Is there a complete gap above band 1 of an oblique lattice with plane group p1?

An atom in the infinite continuum has H = −∇² + V with

V = −1.5 sin x − sin y − sin(x − y).

The coordinates are the phases bᵢ·r of the cell's reciprocal basis, so ∇² = ∂x² + 0.5∂x∂y + 1.25∂y², with energies in units of ħ²b₁²/2m. Reciprocal vectors G = (h, j) have integer entries, and |G|² = h² + 0.5hj + 1.25j². Bound Δ = min E₂(k) − max E₁(k), over the whole Brillouin zone of the primitive cell. Γ is the point k = 0.

Bounds are rounded outwards (lower ones down, upper ones up), and squared distances are rounded up. Percentages and bounds on Δ come from the printed numbers, unless marked “before rounding” or “by slope”.

Term by term V ≥ −(1.5×1 + 1×1 + 1×1) = −3.5, and subdividing the cell proves V ≥ v = −3.05. Treated as separate oscillators (uncertified), the wells give Δ ≈ 1.7.

well at (in units of π) | per primitive cell | V | curvatures κ | quanta √(2κ) | lowest level
(0.62, 0.31) | 1 | −3.05 | 1.49, 2.39 | 1.73, 2.19 | −1.09

Symmetry and time reversal leave 1/2 of the zone, a polygon with corners (5/38, −10/19), (−5/38, 10/19), (23/38, −8/19), (15/38, 8/19) and (15/38, −11/19), where |k|² ≤ 35/76. Plane waves up to a cutoff give upper bounds. On the rest H(k) ≥ d(G) = (|G| − |k|max)² − 3.05. If every d exceeds 0.3, subtracting Σ V|G⟩⟨G|V/(d − 0.3) over them (Schur) gives a lower matrix, whose levels below 0.3 are lower bounds at every k. Where a coarse search puts the edges, the two matrices give:

G² up to | waves | least d | E₁ at (1/2, −1/2) | E₂ at (0, 1/2)
4 | 11 | (√4.25 − 0.679)² − 3.05 ≈ −1.1 | ≤ −1.08, no lower bound | ≤ 0.07, no lower bound
7 | 23 | (√8.75 − 0.679)² − 3.05 ≈ 2.1 | [−1.288, −1.257] | [−0.086, −0.069]
17 | 51 | (√18.25 − 0.679)² − 3.05 ≈ 9.9 | [−1.26630, −1.26626] | [−0.07529, −0.07523]

With 51 waves, the symmetry points and corners show that Δ ≤ −0.07 + 1.27 = 1.2:

k | levels for V = 0 | E₁ | E₂
Γ | 0, 1 (×2) | [−1.30, −1.29] | [0.16, 0.17]
(1/2, 0) | 1/4 (×2) | [−1.30, −1.29] | [0.07, 0.08]
(0, 1/2) | 5/16 (×2) | [−1.28, −1.27] | [−0.08, −0.07]
(1/2, −1/2) | 7/16 (×2) | [−1.27, −1.26] | [−0.05, −0.04]
(5/38, −10/19) | 0.33 (×2) | [−1.28, −1.27] | [−0.08, −0.07]
(23/38, −8/19) | 0.46 (×3) | [−1.27, −1.26] | [−0.05, −0.04]

In between, use that H(k) − |k|² is affine in k. Cut the domain into six cells and freeze the lowest state of each centre. Its energy is at least E₁ and convex in k, so the corners prove E₁ ≤ −1.06:

corners | top Ritz value there
(0, 0), (−5/38, 10/19), (15/38, 8/19) | −1.15, −1.18, −1.14
(5/38, −10/19), (0, 0), (5/19, −1/19) | −1.12, −1.25, −1.24
(5/38, −10/19), (23/38, −8/19), (5/19, −1/19) | −1.15, −1.19, −1.20
(5/38, −10/19), (23/38, −8/19), (15/38, −11/19) | −1.20, −1.19, −1.26
(5/19, −1/19), (0, 0), (15/38, 8/19) | −1.26, −1.22, −1.10
(5/19, −1/19), (23/38, −8/19), (15/38, 8/19) | −1.26, −1.08, −1.06

For E₂, cut the domain afresh, and in each cell add to the lower matrix a large multiple of the projector on the centre's lowest state. That has rank one, so the least eigenvalue μ is still at most E₂. For any point c, μ − |k − c|² is concave in k, so its least value at the corners bounds the whole cell. With rounded entries this gives E₂ ≥ −0.40:

corners | μ there | c | squared distance to c | least difference
(0, 0), (−5/38, 10/19), (15/38, 8/19) | 0.06, −0.11, −0.10 | (0.12, 0.4) | 0.24, 0.07, 0.08 | −0.18
(5/38, −10/19), (0, 0), (5/19, −1/19) | −0.20, 0.16, 0.08 | (0.14, −0.49) | 0.01, 0.29, 0.29 | −0.21
(5/38, −10/19), (23/38, −8/19), (5/19, −1/19) | −0.15, −0.05, 0.09 | (0.28, −0.49) | 0.03, 0.13, 0.24 | −0.18
(5/38, −10/19), (23/38, −8/19), (15/38, −11/19) | −0.09, −0.08, −0.05 | (0.36, −0.48) | 0.07, 0.08, 0.02 | −0.16
(5/19, −1/19), (0, 0), (15/38, 8/19) | 0.11, 0.10, −0.17 | (0.31, 0.33) | 0.20, 0.29, 0.03 | −0.20
(5/19, −1/19), (23/38, −8/19), (15/38, 8/19) | 0.10, −0.16, −0.20 | (0.5, 0.02) | 0.08, 0.24, 0.20 | −0.40

Conversely, E₁ ≥ −1.266294 at (1/2, −1/2) and E₂ ≤ −0.075235 at (0, 1/2), so Δ ≤ 1.191059. The slack is the distance to that, as a share of its size. Now bisect the worst cell repeatedly, each half keeping its parent's bound if that is better. Here the corner values and distances aren't rounded. For comparison, the last column uses only that √(E + 3.05) has slope at most 1 in k, with at least as many cells.

cells | max E₁ ≤ | min E₂ ≥ | Δ ≥ | slack | time | Δ ≥, by slope
3 + 3 | −0.78 | −0.64 | 0.14 | 88% | 20 ms | −3.24
6 + 6 | −1.06 | −0.39 | 0.67 | 44% | 54 ms | −1.63
24 + 24 | −1.222 | −0.093 | 1.129 | 5.2% | 0.3 s | −0.05
100 + 100 | −1.2627 | −0.0753 | 1.1874 | 0.31% | 1.1 s | 0.66
400 + 100 | −1.266263 | −0.075286 | 1.190977 | 0.0069% | 2.6 s | 0.96

So 1.190977 ≤ Δ ≤ 1.191059, and the gap is complete. Before rounding, the cutoff's uncertainty in the two levels behind the upper bound makes up 93% of this interval. Discarding the cells whose bounds rule them out puts the minimum within 0.033 of (0, 1/2), up to symmetry. The oscillator estimate is about 1.4 times the gap.

The same proof at other depths gives:

V scaled by | max E₁ | min E₂ | Δ
0.25 | [0.14, 0.15] | [0.34, 0.35] | [0.19, 0.21]
0.5 | [−0.29, −0.27] | [0.27, 0.28] | [0.54, 0.57]
0.75 | [−0.76, −0.75] | [0.12, 0.14] | [0.87, 0.90]
1 | [−1.266294, −1.266263] | [−0.075286, −0.075235] | [1.190977, 1.191059]